Ground-state phase diagram of the Ising model on the fcc lattice

The infinite fcc lattice consists of the integer points (x, y, z) with x + y + z even, with metric R² = x² + y² + z². Each site has a spin σ = ±1, and H = Σ J σᵢσⱼ + Σ Y σᵢσⱼσₖσₗ, counting each pair once, with couplings labelled by symmetry class. Y acts on every image of the regular tetrahedron (0,0,0), (1,1,0), (1,0,1), (0,1,1) (2 per site).

class | R² | example | pairs per site
1 | 2 | (0,0,0) to (1,1,0) | 6

Bound the ground-state energy per site, E₀, for all real J₁ and Y.

With spatial averages C = ⟨σᵢσⱼ⟩ and U = ⟨σᵢσⱼσₖσₗ⟩, the energy per site is E = 6J₁C₁ + 2YU. An inequality that holds in every state of a small cluster can be averaged over all the cluster's symmetry images. That makes it a linear constraint on these moments in any configuration, periodic or not. Below, a, b, c, … are the values on a cluster's sites, in order, and brackets give the classes of their pairs.

On the regular tetrahedron a (0,0,0), b (1,1,0), c (1,0,1), d (0,1,1), add these lines, whose means follow the arrows:
  −(ab + ac + ad + bc + bd + cd) → −6C₁
  3abcd → 3U
Over 2⁴ states the least sum is −3, so L₁ = 1 − 2C₁ + U ≥ 0.
On the regular tetrahedron a (0,0,0), b (1,1,0), c (1,0,1), d (0,1,1) [all pairs in class 1; abcd in U], ⟨(1−a)(1−b)(1−c)(1−d) + (1+a)(1+b)(1+c)(1+d)⟩ = 2 + 12C₁ + 2U, so L₂ = 1 + 6C₁ + U ≥ 0.

These, with the obvious 1 − U ≥ 0, enclose a polygon with 3 vertices. As E is linear, its least value at a vertex bounds E₀ from below.

vertex | k with Lₖ = 0 | C₁ | U | E
I | 1 | 1 | 1 | 6J₁ + 2Y
II | 1, 2 | 0 | −1 | −2Y
III | 2 | −1/3 | 1 | 2Y − 2J₁

Periodic structures realize these:
I: σ = +1 everywhere.
II: σ = −1 only where x + y − z ≡ 0 mod 4 (2-site cell, L1₁ order).
III: σ = −1 only where y ≡ 0 mod 2 (2-site cell, L1₀ order).

As all 3 are realized, the bound is always exact. A realized vertex is a ground state wherever no adjacent vertex (in brackets) is lower:
I: 3J₁ + 2Y ≤ 0 (II), J₁ ≤ 0 (III).
II: 3J₁ + 2Y ≥ 0 (I), 2Y ≥ J₁ (III).
III: J₁ ≥ 0 (I), J₁ ≥ 2Y (II).

The last table starts from the box in which each moment has its own range, and admits the Lₖ by cluster size. It counts the region's vertices and those that a structure realizes. The searches whose results were kept took 0.04 s, with candidate clusters and inequalities already listed.

inequalities | vertices | realized | relative area
none | 4 | 1 | 3.00
up to 4 sites | 3 | 3 | 1.00